Temple and Schur bounds for Fe₅ as a sulfide-bridged cubane with a dangling site

Sites 1, 2, 3, 5 are Fe²⁺ (s = 2); site 4 is Fe³⁺ (s = 5/2). H = Σ J Sᵢ·Sⱼ over 7 bonds (model values, cm⁻¹):
J = 250 on 3–4, 4–5
J = 200 on 1–4, 2–4
J = 100 on 1–3
J = 70 on 1–2, 2–3
Bound E(S), the lowest energy of total spin S, and find the ground state's spin.

Bounds are rounded outwards (lower ones down, upper ones up), and the squared elements w and the terms of Schur's sum are rounded up. Errors and differences come from the printed numbers.

With S(…) summing spins, H is H₀ = 100 S₁·S₃ + 70 S(1,3)·S₂ + 200 S(1,2,3,5)·S₄ plus V = 50 S₃·S₄ + 50 S₄·S₅. If S(1,3), S(1,2,3) and S(1,2,3,5) have spins a, b and c, H₀ has Kambe's levels ε = 15 a(a+1) + 35 b(b+1) − 100 c(c+1) + 100 S(S+1) − 1685. Piece by piece,
  50 S₄·S(3,5) ≥ −50×(5/2)×(4 + 1) = −625
So V ≥ −625.

By Weyl, a sector's nth level is at least its nth ε − 625; ρ is this bound for n = 2. Its first Kambe state has ⟨H⟩ = η ≥ E, where each bond of V adds J × projection factors × the dot product of the groups it joins. V's squared elements w to other states follow from 6j symbols, and only nonzero ones are listed. Temple gives E ≥ η − Σw/(ρ − η) if η < ρ. The Schur complement gives E ≥ L if L < ρ and Σ w/(ε − 625 − L) ≤ η − L.

S = 11/2, 52 multiplets: (a, b, c) = (4, 6, 8) at ε = −3540, (3, 5, 7) at −2480, (4, 5, 7) at −2360, (4, 6, 7) at −1940, …
  η = −3540 + 50×(1/4)×(−45/2) + 50×(1/4)×(−45/2) = −4102.5, and ρ = −3105.
  To (3, 5, 7) at −2480: w = 50²×187/96 < 4870
  To (4, 5, 7) at −2360: w = 50²×187/288 < 1624
  To (4, 6, 7) at −1940: w = (50 − 3×50)²×187/576 < 3247
  Temple: E ≥ −4102.5 − 9741/997.5 ≥ −4112.27.
  Schur: L = −4110.89 works, as 4870/1005.89 + 1624/1125.89 + 3247/1545.89 ≤ 4.842 + 1.443 + 2.101 = 8.386 ≤ 8.39.

S = 9/2, 67 multiplets: (a, b, c) = (3, 5, 7) at ε = −3580, (4, 5, 7) at −3460, (4, 6, 7) at −3040, (2, 4, 6) at −2620, …
  η = −3580 + 50×(3/14)×(−20) + 50×(2/7)×(−20) = −4080, and ρ = −4085.
  To (4, 5, 7) at −3460: w = 50²×100/147 < 1701
  To (4, 6, 7) at −3040: w = 50²×50/147 < 850.4
  To (2, 4, 6) at −2620: w = 50²×2025/637 < 7948
  To (3, 4, 6) at −2530: w = 50²×405/728 < 1391
  To (4, 4, 6) at −2410: w = 50²×405/56056 < 18.07
  To (3, 5, 6) at −2180: w = (3×50 − 10×50)²×135/5096 < 3246
  To (4, 5, 6) at −2060: w = 50²×45/5096 < 22.08
  To (4, 6, 6) at −1640: w = 50²×45/28028 < 4.014
  Temple fails, as η ≥ ρ.
  Schur: L = −4131.38 works, as 1701/46.38 + 850.4/466.38 + 7948/886.38 + 1391/976.38 + 18.07/1096.38 + 3246/1326.38 + 22.08/1446.38 + 4.014/1866.38 ≤ 36.676 + 1.824 + 8.967 + 1.425 + 0.017 + 2.448 + 0.016 + 0.003 = 51.376 ≤ 51.38.

S = 7/2, 76 multiplets: (a, b, c) = (2, 4, 6) at ε = −3520, (3, 4, 6) at −3430, (4, 4, 6) at −3310, (3, 5, 6) at −3080, …
  η = −3520 + 50×(1/6)×(−35/2) + 50×(1/3)×(−35/2) = −3957.5, and ρ = −4055.
  To (3, 4, 6) at −3430: w = 50²×35/18 < 4861.2
  To (3, 5, 6) at −3080: w = 50²×5/6 < 2083.4
  To (1, 3, 5) at −2660: w = 50²×637/176 < 9048.3
  To (2, 3, 5) at −2600: w = 50²×455/1056 < 1077.2
  To (3, 3, 5) at −2510: w = 50²×13/396 < 82.071
  To (2, 4, 5) at −2320: w = (50 − 4×50)²×455/3168 < 3231.6
  To (3, 4, 5) at −2230: w = 50²×13/396 < 82.071
  To (3, 5, 5) at −1880: w = 50²×1/198 < 12.627
  Temple fails, as η ≥ ρ.
  Schur: L = −4096.2 works, as 4861.2/41.2 + 2083.4/391.2 + 9048.3/811.2 + 1077.2/871.2 + 82.071/961.2 + 3231.6/1151.2 + 82.071/1241.2 + 12.627/1591.2 ≤ 117.9903 + 5.3257 + 11.1543 + 1.2365 + 0.0854 + 2.8072 + 0.0662 + 0.008 = 138.6736 ≤ 138.7.

Diagonalization certifies −4109.3664 ≤ E(11/2) ≤ −4109.3663. Errors from that upper end, relative to η − E ≈ −4102.5 + 4109.3663 = 6.8663, with Schur and Ritz keeping the lowest Kambe states exactly:
  Weyl: ≥ −4165 (810%)
  Temple: ≥ −4112.27 (42%)
  1 state: ≥ −4110.89 (22%), ≤ −4102.5 (100%)
  2 states: ≥ −4109.90 (7.8%), ≤ −4106.35 (44%)
  3 states: ≥ −4109.72 (5.2%), ≤ −4107.45 (28%)
  5 states: ≥ −4109.3738 (0.11%), ≤ −4109.325 (0.60%)
  9 states: ≥ −4109.3669 (<0.01%), ≤ −4109.3633 (0.044%)
Second-order perturbation theory, −4102.5 − 4870/1060 − 1624/1180 − 3247/1600 ≈ −4110.50, is too low by 17% of η − E.

For other spins Weyl gives E(5/2) ≥ −3985 from (1, 3, 5), E(3/2) ≥ −3725 from (0, 2, 4), E(1/2) ≥ −3335 from (1, 1, 3), and no less for the rest. That leaves S = 9/2 and 11/2 open. With every sector diagonalized, E(11/2) ≤ −4109.3663 and any other spin has E ≥ −4107.679, so 11/2 is lowest, by at least 1.6873 cm⁻¹.